Proving the ground-state spin of a ligand-bridged ring of ions of spin 1, 1/2 and 1/2, with a hole as the crystal field varies

The cluster has seven orbitals and nine electrons, with model parameters in eV:
- ion A: orbitals d₁ and d₂ at ε = −5.4; U = 5, J = 0.8
- ligands L, M and P: orbital p at ε = −4; U = 4
- ions B and C: orbital d₁ at ε = −2; U = 5
Each atom has Σ εᵢnᵢ + U Σ nᵢ↑nᵢ↓, plus Kanamori's (U − 5J/2)nᵢnⱼ − 2J Sᵢ·Sⱼ + J(c†ᵢ↑c†ᵢ↓cⱼ↓cⱼ↑ + h.c.) for each pair of its orbitals. The hopping −t Σσ (c†ᵢσ cⱼσ + h.c.) has t = 1.5 for A(d₁)–L(p), B(d₁)–L(p), B(d₁)–M(p), C(d₁)–M(p), C(d₁)–P(p) and A(d₁)–P(p).

Let H(λ) be this Hamiltonian with λ eV added to the level of A(d₂). E(S) is the finite model's lowest energy with nine electrons and total spin S. Which spin is lowest at each point of 1.5 ≤ λ ≤ 4?

Lower bounds are rounded down, intervals where the spin is proved are rounded inwards, and those that contain a crossing outwards. Percentages come from the printed intervals.

Values on a grid prove nothing in between, but each E is a minimum of functions linear in λ, and so is concave. It therefore lies above the chord through any two lower bounds, between their points, and below the straight line ⟨H(λ)⟩ of any one trial state, whose slope is that state's occupation of the raised orbitals. The lower bounds below come from verified Cholesky factorizations (the numbers of multiplets are 490 for S = 1/2 and 224 for S = 3/2; 0.4 s in all), and the lines from the lowest state at each point, rounded upwards.

λ | E(1/2) ≥ | line above E(1/2) | E(3/2) ≥ | line above E(3/2) | other spins ≥
1.5 | −28.0352 | −29.5351 + 1.0001λ | −28.2222 | −29.7221 + 1.0001λ | −25.1755
2.5 | −27.0352 | −29.5351 + 1.0001λ | −27.2222 | −29.7221 + 1.0001λ | −24.1755
2.8 | −26.8111 | −26.9271 + 0.0415λ | −26.9222 | −29.7221 + 1.0001λ | −23.8755
4 | −26.7790 | −26.8486 + 0.0175λ | −25.7222 | −29.7221 + 1.0001λ | −22.6755

Between λ = 2.8 and 4, the chord under E(1/2) minus the line −29.7221 + 1.0001λ above E(3/2) goes from 0.11072 to −1.0573, which gives S = 3/2 from 2.8 up to 2.9137. Between λ = 4 and 2.8, the chord under E(3/2) minus the line −26.8486 + 0.0175λ above E(1/2) goes from 1.0564 to −0.1226, which gives S = 1/2 from 4 down to 2.925. The points were chosen one at a time, each near the middle of a long stretch that was still open. Using every interval's chords and the lines from its two ends, they decide this much:

point added | proved | share of the range left open
1.5 and 4 | S = 3/2 on (1.5, 1.87); S = 1/2 on (2.93, 4) | 42%
2.5 | S = 3/2 on (1.5, 2.72); S = 1/2 on (2.93, 4) | 8.4%
2.8 | S = 3/2 on (1.5, 2.9137); S = 1/2 on (2.9162, 4) | 0.10%

The quartet and the doublet cross somewhere in 2.9137 ≤ λ ≤ 2.9162. At λ = 2.8 their lines' slopes are 1.0001 and 0.0415, so raising λ favours the doublet.